C–H stretches of dimethylarsine with 3 quanta

In dimethylarsine (SMILES C[AsH]C), take 3 C–H bonds that share their C atom, namely those of one CH₃ group, and no other motion. With Δrᵢ a bond's extension and Morse parameters a = (1.95, 1.93, 1.93) Å⁻¹, let xᵢ = aᵢΔrᵢ ∈ ℝ, pᵢ = −i∂/∂xᵢ and yᵢ = 1 − exp(−xᵢ). Masses, angles and B3LYP/def2-SVP force constants, rounded, give in cm⁻¹

H = 68.9p₁² + 67.5(p₂² + p₃²) − 3.49p₁p₂ − 3.48p₁p₃ − 3.27p₂p₃ + 35400y₁² + 36100y₂² + 36000y₃² + 160(y₁y₂ + y₁y₃) + 200y₂y₃.

With eigenvalues E₀ ≤ E₁ ≤ … counted by multiplicity, enclose the cluster E₁₀ to E₁₉, in which the bonds share 3 quanta. All claims are about this model, not about experiment.

Bounds, including derived ones and the highest Ritz value, are rounded outwards (lower ones down, upper ones up), and the fraction paid for each cross term is rounded up. Percentages come from the printed numbers.

Uncoupled, the Morse levels are 3123.498(v + ½) − 68.9(v + ½)² for bond 1, 3122.019(v + ½) − 67.5(v + ½)² for bond 2 and 3117.691(v + ½) − 67.5(v + ½)² for bond 3. In products of those states the cluster's diagonal energies are 13175.5 for |300⟩; 13453.1 for |210⟩; 13448.7 for |201⟩; 13457.2 for |120⟩; 13588.3 for |111⟩; 13448.6 for |102⟩; 13188.0 for |030⟩; 13454.4 for |021⟩; 13450.0 for |012⟩; 13175.0 for |003⟩. Moving one quantum gives elements such as ⟨300|H|210⟩ = −54.8, ⟨300|H|201⟩ = −54.6, ⟨210|H|201⟩ = −31.3, ⟨210|H|120⟩ = −63.5 and ⟨210|H|111⟩ = −46.3; for harmonic bonds 1 and 2 with a single quantum it would be −1.745·22.90 + 80/22.90 = −36.5, where 22.90 is the geometric mean of √(35400/68.9) and √(36100/67.5). The eigenvalues of this block are the usual local-mode estimate, and are not bounds.

To count levels, pay for each cross term out of its two squares (2|ab| ≤ a² + b²). That leaves (0.948, 0.949, 0.949) of the pᵢ² terms and 0.994 of the yᵢ² terms, so H is at least a sum of Morse oscillators with levels 3032.066(v + ½) − 65.3172(v + ½)² for bond 1, 3032.227(v + ½) − 64.0575(v + ½)² for bond 2 and 3028.025(v + ½) − 64.0575(v + ½)² for bond 3. It gives E₁₀ ≥ 12810.1, which is 330 too low. But it has just 20 states with at most 3 quanta, and the lowest of the others, |400⟩, proves E₂₀ ≥ 15319.7.

That is 1685 above the highest Ritz value in those 20 products, 13634.83, so Temple's inequality, with that Ritz vector's variance, gives E₁₉ ≥ 13627.33. For the other levels it would divide by spacings inside the cluster. Lehmann's method needs only the outer gap: if (H − λ)(H − 15319.7) is negative on a j-dimensional space, then E_(20−j) > λ. The table gives the distance between Lehmann's and Ritz's bounds before rounding (but with their floating-point margins), for three levels and for the widest in the cluster, which is also given relative to the cluster's spread of 492.

quanta in the basis | functions | E₀ | E₁₀ | E₁₉ | widest | widest/spread | time
≤ 3 | 20 | 0.0037 | 9.2 | 7.4 | 15 | 3.0% | 60 ms
≤ 5 | 56 | 4.5×10⁻⁵ | 1.6 | 1.1 | 2.1 | 0.43% | 100 ms
≤ 7 | 120 | 1.7×10⁻⁶ | 0.028 | 0.022 | 0.031 | 0.0063% | 200 ms
≤ 9 | 220 | 8.4×10⁻⁷ | 0.0011 | 0.00061 | 0.0011 | 0.00022% | 700 ms

The best enclosures are 4630.00270 ≤ E₀ ≤ 4630.00271 and the following. The last column is the Ritz state's weight on products with all quanta in one bond, uncertified.

level | enclosure | block's eigenvalue | which is | weight
E₁₀ | [13140.3466, 13140.3477] | 13143.44 | too high | 0.84
E₁₁ | [13153.0336, 13153.0348] | 13155.89 | too high | 0.93
E₁₂ | [13162.9451, 13162.9463] | 13165.82 | too high | 0.92
E₁₃ | [13339.7771, 13339.7783] | 13343.43 | too high | 0.16
E₁₄ | [13406.2174, 13406.2183] | 13409.24 | too high | 0.05
E₁₅ | [13410.7410, 13410.7420] | 13413.78 | too high | 0.04
E₁₆ | [13506.6917, 13506.6925] | 13508.56 | too high | 0.02
E₁₇ | [13513.3558, 13513.3566] | 13515.25 | too high | 0.03
E₁₈ | [13546.9489, 13546.9495] | 13548.59 | too high | 0.0004
E₁₉ | [13632.5978, 13632.5986] | 13634.61 | too high | 0.005

The same calculation encloses the lower clusters. The lowest 3 levels of a cluster span [102.76, 102.77] with 1 quantum, [57.413, 57.414] with 2 and [22.597, 22.600] with 3. So for these C–H bonds the span provably shrinks from 1 to 3 quanta.

Gaps and ratios use the printed bounds unless stated. Intermediate decimals and uncertified values are each rounded from full precision.